A moment bootstrap for the site-dependent Hubbard model on the two-leg ladder with flux π at n = 1

Spin-½ electrons move on an infinite one-dimensional lattice with sites A, B, C and D in each cell. Each cell's bonds, with the far end's cell offset in brackets, are of two types:
  α: A–C, C–A(1), with t = 1; B–D, D–B(1), with t = −1
  β (rungs): A–B, C–D, with t = 0.7
Each site has three bonds.

  H = −Σ_bonds t T_ij + Σ_sites (U/2) q_i²,

with T_ij = Σ_σ (c†_iσ c_jσ + h.c.) and q_i = n_i − 1. Here U = −4 on A and D; U = 12 on B and C. There is n = 1 electron per site, and e is the ground-state energy per site. Which families of operators raise the lower bound on e most?

Bounds on e are rounded outwards (lower ones down, upper ones up). Gaps and percentages come from the rounded bounds.

For any operators O_a, the matrix ⟨O_a† O_b⟩ is positive semidefinite. The expectation values (moments) of a ground state averaged over the symmetries of H, particle–hole included, obey this. So the least energy of all symmetric moments that do, and that have the given density, is a lower bound, which a sum of squares certifies. Symmetries may change signs of c, so within a type a hopping on a bond of opposite t counts with a minus sign. Sites are named by position, so B1 is site B of cell 1. The equations of motion
  [c↑(A1), H] = −[c↑(C0) + c↑(C1)] − 4(n↓(A1) − ½) c↑(A1) − 0.7 c↑(B1),
  [c↑(B1), H] = [c↑(D0) + c↑(D1)] − 0.7 c↑(A1) + 12(n↓(B1) − ½) c↑(B1)
suggest which O to try.

Positive density matrices on single bonds, kept throughout, give e ≥ −1.8793. At that optimum the amplitudes g = ⟨c†_i↑ c_j↑⟩ around site A have Σg² = 3 × 0.469² ≈ 0.660, above Pauli's limit ⟨n↑⟩(1 − ⟨n↑⟩) = 0.500 × 0.500 ≈ 0.250. Operators are taken from windows: those of radius 0 to 4, counted in bonds, around the sites A0 C0 hold 2, 6, 10, 14 and 18 sites. Taking as O every c_i and c†_i in the largest window gives −1.6254. That optimum has Σg² = 3 × 0.278² ≈ 0.232. The site is empty, spin up, spin down or doubly occupied with probabilities 0.307, 0.193, 0.193 and 0.307, for which Cauchy–Schwarz allows 0.193(√0.307 + √0.307)² ≈ 0.237. Adding b_iσ = (2n_i,−σ − 1)c_iσ gives −1.4540. With windows of radius 0, 1, 2, 3 and 4 this bound is −1.8793, −1.4603, −1.4542, −1.4541 and −1.4540.

Upper bounds come from trial states. Uncorrelated sites, filled at random so as to minimize just the on-site terms, have energy −1. A Hartree–Fock state in a doubled cell (local spins up to 0.48, hardly any net spin, densities that differ by up to 1.89 on equivalent sites) gives e ≤ −1.1663. Matrix-product states of bond dimension 16, 40 and 100 give e ≤ −1.1999, −1.2175 and −1.2207. A gap is the distance from a lower bound to −1.2207, relative to the energy −1 + 1.2207 = 0.2207 gained over the uncorrelated sites.

Each round now tries every remaining family and keeps the best. One-site operators fill the window of radius 3, and the others that of radius 2, which has 12 bonds. Here a pair i, j is a bond; a triple i, j, k is any three connected sites; l is two bonds from i; S is the spin. Adjoints and all spin components are included. The 4-site ρ is the density matrix of the sites A0 B0 C0 D0. A ground state also has ⟨[H, O]⟩ = 0, which is tried for number-conserving O of low degree whose equation needs no new moments. Trials above a size limit were skipped. Each entry is the rise of the rounded lower bound, in percent of the distance 0.2333 from −1.4540 to the upper bound, and 0 stands for anything under 0.05.
family | new moments at first | round 1 | round 2 | round 3 | round 4 | round 5 | round 6
{n_i, n_i², S_i, c†_i c_j} | 166 | 0 | 0 | 0 | 0.1 | 0.1 | 0.1
{c_i c_i, c_i c_j} | 62 | 0 | 0 | 0 | 0 | 0.3 | 0.3
q_i c_j | 108 | 9.3 | 0.9 | 1.0 | kept | kept | kept
S_i c_j | 136 | 66.1 | kept | kept | kept | kept | kept
c†_i c_j c_j | 106 | 12.3 | 0.6 | 0.5 | 2.0 | kept | kept
S_i S_j | 59 | 0 | 0 | 0 | 0 | 0 | 0
c†_i c_j c_k | 1438 | 0.8 | not tried | not tried | not tried | not tried | not tried
c_i c_l | 74 | 0 | 0 | 0 | 0 | 0 | 0
S_i c_l | 224 | 1.3 | 2.1 | kept | kept | kept | kept
4-site ρ | 252 | 25.2 | 0.2 | 0 | 0.2 | 0.5 | 0.5
⟨[H, O]⟩ = 0 | 0 | 0.7 | 0 | 0.1 | 0.1 | 0.8 | kept
Once q_i c_j is in, the gain from c†_i c_j c_j grows from 0.5% to 2.0%. Most of what 4-site ρ offered in round 1 is also supplied by S_i c_j. Most of what c†_i c_j c_j offered in round 1 is also supplied by S_i c_j.

In the ladder each row adds to those above it. The last columns are some uncertified means at one optimum. Sums and limits use their unrounded values.
added | moments | largest matrix | seconds for this solve alone | lower bound | gap | q_i² on A and D | q_i² on B and C | T_ij on α | T_ij on β | S_i·S_j on β | Σg² | its Cauchy–Schwarz limit
bonds only | 14 | 4 | <0.1 | −1.8793 | 298% | 0.326 | 0.326 | 1.876 | 1.876 | −0.505 | 0.660 | 0.220
c_i | 22 | 18 | <0.1 | −1.6254 | 183% | 0.615 | 0.164 | 1.112 | 1.112 | −0.269 | 0.232 | 0.237
b_i | 46 | 36 | <0.1 | −1.4540 | 106% | 0.847 | 0.112 | 0.704 | 0.684 | −0.041 | 0.091 | 0.129
S_i c_j | 182 | 60 | <0.1 | −1.2998 | 36% | 0.846 | 0.107 | 0.600 | 0.501 | −0.018 | 0.061 | 0.130
S_i c_l | 516 | 88 | 0.4 | −1.2950 | 34% | 0.842 | 0.108 | 0.598 | 0.509 | −0.029 | 0.061 | 0.133
q_i c_j | 746 | 112 | 0.7 | −1.2926 | 33% | 0.841 | 0.107 | 0.593 | 0.513 | −0.032 | 0.060 | 0.134
c†_i c_j c_j | 1032 | 136 | 0.9 | −1.2880 | 30% | 0.838 | 0.105 | 0.584 | 0.516 | −0.036 | 0.059 | 0.136
⟨[H, O]⟩ = 0 | 1032 | 136 | 1 | −1.2862 | 30% | 0.826 | 0.101 | 0.581 | 0.519 | −0.041 | 0.059 | 0.144
4-site ρ | 1224 | 136 | 2 | −1.2850 | 29% | 0.828 | 0.100 | 0.578 | 0.510 | −0.038 | 0.058 | 0.142
A spin with three neighbours has Σ_j S_i·S_j ≥ −1.25. In the row 'c_i', site A holds a spin with probability 0.386, which allows −0.483, yet the sum is −0.807. The later rows respect this to 0.01 at that site.

From the bound −1.2850 after round 6, leaving out c_i costs 0.0779; b_i costs 0.0768; S_i c_j costs 0.0544; c†_i c_j c_j costs 0.0059; q_i c_j costs 0.0048; S_i c_l costs 0.0047; ⟨[H, O]⟩ = 0 costs 0.0018; 4-site ρ costs 0.0012.

The gap 0.0643 of the best bound splits among the terms of H by the difference of their uncertified means (each T as on the first bond of its type):
term | coefficient per site | mean in the bound | in the best trial state | part of the gap
q_i² on A and D | −1 | 0.8279 | 0.7888 | 0.039
q_i² on B and C | 3 | 0.0999 | 0.1020 | 0.006
T_ij on α bonds | −1 | 0.5783 | 0.5578 | 0.021
T_ij on β bonds | −0.35 | 0.5098 | 0.5147 | −0.002

Result: −1.2850 ≤ e ≤ −1.2207, a gap of 29%. The best mean-field energy found, −1.1663, is too high by 0.0544 to 0.1187.